Two-electron density-matrix bounds for triplet o-benzyne (C₆H₄), (10e, 10o)

The model geometry, chosen for the triplet, is planar C2v, with these bond lengths in Å: C1–C2 1.40; C1–C6, C2–C3 1.38; C3–C4, C5–C6 1.41; C4–C5 1.39; C3–H1, C6–H4 1.09; C4–H2, C5–H3 1.09. Angles: C5–C4–C3 120°, H2–C4–C3 120°, H1–C3–C4 121°. H is the Coulomb Hamiltonian of 10 electrons in the 10 natural orbitals of a ³B₂ CASSCF/cc-pVDZ solution, with 15 inner orbitals (8 a₁, 7 b₂) kept full. This finite model is defined by its integrals in double precision, and its lower bounds say nothing about the continuum.

Orbitals (C2v labels; main atomic weights):
1 (a₁): σ(C4–C5); C4/C5 2p 75%, C4/C5 2s 22%
2 (b₁): π(C–C); C4/C5 2p 45%, C3/C6 2p 32%
3 (a₂): π(C–C); C3/C6 2p 66%, C1/C2 2p 19%
4 (b₁): π(C1–C2, C4–C5); C1/C2 2p 56%, C4/C5 2p 41%
5 (a₁): in-plane π(C1–C2); C1/C2 2p 83%, C1/C2 2s 13%
6 (b₂): in-plane π*(C1–C2); C1/C2 2p 69%, C1/C2 2s 24%
7 (a₂): π*(C1–C2, C4–C5); C1/C2 2p 56%, C4/C5 2p 42%
8 (b₁): π*(C–C); C3/C6 2p 66%, C1/C2 2p 20%
9 (a₂): π*(C–C); C4/C5 2p 43%, C3/C6 2p 31%
10 (b₂): σ*(C4–C5); C4/C5 2p 55%, C4/C5 2s 42%

The determinant Φ with occupations |2222110000⟩ and unpaired spins up lies at −229.4069 hartree. E is H's lowest triplet eigenvalue, in millihartree (mEh) from there, and −E will be called the correlation energy. How closely does each positivity condition bound E, and what does it forbid?

Energy bounds are rounded outwards (lower ones down, upper ones up). The gaps and percentages that follow come from the printed numbers, and are rounded down where marked ≥.

⟨H⟩ is linear in the one- and two-electron density matrices (the moments), so its minimum under conditions that every state obeys is a lower bound, here certified in interval arithmetic. The minimizing moments are called the optimum. With annihilators a, occupations n = a†a and their total N, ⟨B†B⟩ ≥ 0 for any linear combination B of monomials aa (D), a†a† (Q) or a†a (G). For aaa (T1) or a†aa (T2), the three-electron terms cancel in ⟨B†B + BB†⟩ ≥ 0. With S_z = S = 1, the sum rules are ⟨X(N↑ − 6)⟩ = ⟨X(N↓ − 4)⟩ = ⟨XS₊⟩ = 0 for X = 1 or a†a. They fix 15 ↑↑, 24 ↑↓ and 6 ↓↓ electron pairs, and 6, 24 and 15 hole pairs. The 1,904 distinct moments fill blocks of these sizes.
operators | A₁ | A₂ | B₁ | B₂
D, Q, ΔS_z = 0 | 26 | 24 | 24 | 26
D, Q, ΔS_z = ±1 | 8 | 12 | 12 | 13
G, ΔS_z = 0 | 52 | 48 | 48 | 52
G, ΔS_z = ±1 | 26 | 24 | 24 | 26
T1, ΔS_z = ±1/2 | 114 | 111 | 111 | 114
T1, ΔS_z = ±3/2 | 32 | 28 | 28 | 32
T2, ΔS_z = ±1/2 | 362 | 363 | 363 | 362
T2, ΔS_z = ±3/2 | 114 | 111 | 111 | 114

H couples Φ by V = 105 mEh to a function with occupations |2211111100⟩ that lies Δ = 687 above it, so those two alone reach about Δ/2 − √(V² + Δ²/4) = −16. Full CI (7,460 ³B₂ functions) gives a state Ψ with the leading weights |2222110000⟩ 0.857, |2211111100⟩ 0.030, |2202110200⟩ 0.021, |2220112000⟩ 0.018, |2112110110⟩ 0.011, |2121111010⟩ 0.011 and occupations 1.982, 1.957, 1.895, 1.891, 1.006, 0.994, 0.109, 0.107, 0.040, 0.018. Ψ proves E ≤ −105.672 and is numerically exact, so a lower bound's gap to that is its own slack. Among cheaper upper bounds, CISD (241 functions) gives −96.0, CISDT (1,333 functions) gives −98.0 and CISDTQ (3,705 functions) gives −105.37, with excitations counted by orbital occupations.

In the ladder, Pauli caps each spin orbital at one electron. An eigenvalue is the least value of a condition's mean square over B with coefficients of norm 1, and the last column has those below −10⁻⁵ of the next two conditions, at each optimum.
conditions | E ≥ | gap | gap over −E | seconds | eigenvalues
D | −6532 | 6426.328 | 6081% | 1.9 | Q −4.0, G −21
D+Pauli | −4654 | 4548.328 | 4304% | 1.8 | Q −1.0, G −7.5
DQ | −2007 | 1901.328 | 1799% | 1.8 | G −3.2, T1 −0.40
DG | −131.9 | 26.228 | 25% | 2.3 | Q −0.046, T1 −0.047
DQG | −126.0 | 20.328 | 19% | 2.7 | T1 −0.015, T2 −0.028
DQG+T1 | −113.53 | 7.858 | 7.4% | 6.1 | T2 −0.0060
DQG+T2 | −106.760 | 1.088 | 1.0% | 45 | T1 −0.00017
DQG+T1+T2 | −106.749 | 1.077 | 1.0% | 49 | –

D alone lets orbital 1 [σ(C4–C5)] hold 4.97 electrons, and Pauli closes 29% of the D gap.

The D+Pauli optimum violates Q, for example on orbitals 1 [σ(C4–C5)] and 5 [in-plane π(C1–C2)]. For B = a†₁↑a†₅↑, B†B = (1−n₁↑)(1−n₅↑) = 1 − n₁↑ − n₅↑ + n₁↑n₅↑ has the rounded mean 0.000 in Ψ, but −1.000 in that optimum. In all, Q closes 58% of the D+Pauli gap. Imposing this inequality alone gives E ≥ −4648, or 0.2% of the gain from Q. All of Q on these 2 orbitals gives E ≥ −4072, or 22% of that gain.

The DQ optimum violates G, for example on orbitals 1 [σ(C4–C5)] and 6 [in-plane π*(C1–C2)]. For B = a†₁↑a₆↓, B†B = (1−n₁↑)n₆↓ = n₆↓ − n₁↑n₆↓ has the rounded mean 0.000 in Ψ, but −1.985 in that optimum. In all, G closes 99% of the DQ gap. Imposing this inequality alone gains next to nothing. All of G on these 2 orbitals gives E ≥ −2002, or 0.3% of the gain from G.

The DG optimum violates Q, for example on orbitals 3 [π(C–C)], 4 [π(C1–C2, C4–C5)], 7 [π*(C1–C2, C4–C5)] and 8 [π*(C–C)]. Take B₁ = a†₄↑a†₇↑ and B₂ = a†₃↑a†₈↑.
rounded mean of | Ψ | DG
B₁†B₁ = (1−n₄↑)(1−n₇↑) = 1 − n₄↑ − n₇↑ + n₄↑n₇↑ | 0.016 | 0.008
B₂†B₂ = (1−n₃↑)(1−n₈↑) = 1 − n₃↑ − n₈↑ + n₃↑n₈↑ | 0.019 | 0.007
B₁†B₂ = a₇↑a₄↑a†₃↑a†₈↑ = a†₃↑a†₈↑a₇↑a₄↑ | 0.008 | 0.021
In the last column the cross term's size exceeds the Cauchy–Schwarz limit √(0.008×0.007) = 0.007. For B = B₁ − B₂, ⟨B†B⟩ = 0.008 + 0.007 − 2×0.021 = −0.027, against 0.019 in Ψ. In all, Q closes 22% of the DG gap. Imposing this 2×2 block alone gives E ≥ −131.4, or 8.5% of the gain from Q. All of Q on these 4 orbitals gives E ≥ −130.7, or 20% of that gain.

The DQG optimum violates T1, for example on orbitals 3 [π(C–C)], 4 [π(C1–C2, C4–C5)], 7 [π*(C1–C2, C4–C5)] and 8, 9 [π*(C–C)]. Take B₁ = a₉↑a₈↑a₇↑ and B₂ = a₉↑a₄↑a₃↑ (braces are anticommutators).
rounded mean of | Ψ | DQG
{B₁†, B₁} = n₇↑n₈↑n₉↑ + (1−n₇↑)(1−n₈↑)(1−n₉↑) = 1 − n₇↑ − n₈↑ − n₉↑ + n₇↑n₈↑ + n₇↑n₉↑ + n₈↑n₉↑ | 0.873 | 0.887
{B₂†, B₂} = n₃↑n₄↑n₉↑ + (1−n₃↑)(1−n₄↑)(1−n₉↑) | 0.015 | −0.001
{B₁†, B₂} = [n₉↑ + (1−n₉↑)]a†₇↑a†₈↑a₄↑a₃↑ = a†₇↑a†₈↑a₄↑a₃↑ | 0.072 | 0.080
The last column's −0.001 for B₂ is already impossible, and the cross term makes it worse. For B = B₁ − 7B₂, ⟨B†B + BB†⟩ = 0.887 − 49×0.001 − 14×0.080 = −0.282, against 0.600 in Ψ. In all, T1 closes 61% of the DQG gap. Imposing this 2×2 block alone gains next to nothing. All of T1 on these 5 orbitals gives E ≥ −124.96, or 8.3% of the gain from T1.

The DQG optimum violates T2, for example on orbitals 2, 3 [π(C–C)] and 7 [π*(C1–C2, C4–C5)]. For B = a†₃↑a₇↓a₂↓, {B†, B} = n₂↓(1−n₃↑)n₇↓ + (1−n₂↓)n₃↑(1−n₇↓) = n₃↑ − n₂↓n₃↑ + n₂↓n₇↓ − n₃↑n₇↓ has the mean 0.011 in Ψ, but −0.009 in that optimum. In all, T2 closes 95% of the DQG gap. Imposing this inequality alone gains next to nothing. All of T2 on these 3 orbitals gives E ≥ −125.8, or 1.0% of the gain from T2.

The DQG+T1 optimum violates T2, for example on orbitals 1 [σ(C4–C5)], 7 [π*(C1–C2, C4–C5)], 9 [π*(C–C)] and 10 [σ*(C4–C5)]. Take B₁ = a†₉↓a₁₀↓a₁↓ and B₂ = a†₇↓a₁₀↓a₁↓.
rounded mean of | Ψ | DQG+T1
{B₁†, B₁} = n₁↓(1−n₉↓)n₁₀↓ + (1−n₁↓)n₉↓(1−n₁₀↓) = n₉↓ − n₁↓n₉↓ + n₁↓n₁₀↓ − n₉↓n₁₀↓ | 0.0009 | 0.0006
{B₂†, B₂} = n₁↓(1−n₇↓)n₁₀↓ + (1−n₁↓)n₇↓(1−n₁₀↓) | 0.0010 | −0.0002
{B₁†, B₂} = −[n₁↓n₁₀↓ − (1−n₁↓)(1−n₁₀↓)]a†₇↓a₉↓ = (1 − n₁↓ − n₁₀↓)a†₇↓a₉↓ | 0.0003 | 0.0016
The last column's −0.0002 for B₂ is already impossible, and the cross term makes it worse. For B = B₁ − B₂, ⟨B†B + BB†⟩ = 0.0006 − 0.0002 − 2×0.0016 = −0.0028, against 0.0013 in Ψ. In all, T2 closes 86% of the DQG+T1 gap. Imposing this 2×2 block alone gains next to nothing. All of T2 on these 4 orbitals gives E ≥ −113.45, or 1.2% of the gain from T2.

The optima's moments, here and above, are uncertified. In this selection, n with no arrow counts both spins, and S is an orbital's spin.
rounded mean of | Ψ | DQG+T1+T2 | DQG+T1 | DQG | DQ
n₁ | 1.982 | 1.982 | 1.978 | 1.978 | 1.000
n₂ | 1.957 | 1.956 | 1.954 | 1.946 | 1.000
n₃ | 1.895 | 1.893 | 1.880 | 1.876 | 1.000
n₄ | 1.891 | 1.887 | 1.871 | 1.868 | 1.000
n₅ | 1.006 | 1.007 | 1.022 | 1.021 | 1.000
n₆ | 0.994 | 0.993 | 0.989 | 0.988 | 1.000
n₇ | 0.109 | 0.113 | 0.124 | 0.127 | 1.000
n₈ | 0.107 | 0.110 | 0.122 | 0.125 | 1.000
n₉ | 0.040 | 0.041 | 0.041 | 0.050 | 1.000
n₁₀ | 0.018 | 0.018 | 0.018 | 0.021 | 1.000
a†₈↑a†₈↓a₃↓a₃↑ | −0.147 | −0.147 | −0.144 | −0.149 | −0.467
a†₇↑a†₇↓a₄↓a₄↑ | −0.133 | −0.133 | −0.134 | −0.134 | −0.121
a†₁₀↑a†₁₀↓a₁↓a₁↑ | −0.065 | −0.066 | −0.067 | −0.070 | 0.000
S₅·S₆ | 0.246 | 0.245 | 0.240 | 0.241 | 0.051
S₃·S₇ | −0.020 | −0.021 | −0.021 | −0.022 | 0.035

So −106.749 ≤ E ≤ −105.672. CISD provably holds at least 96.0/126.0 ≥ 76.1% of the correlation energy by DQG, and 96.0/106.749 ≥ 89.9% by DQG+T1+T2.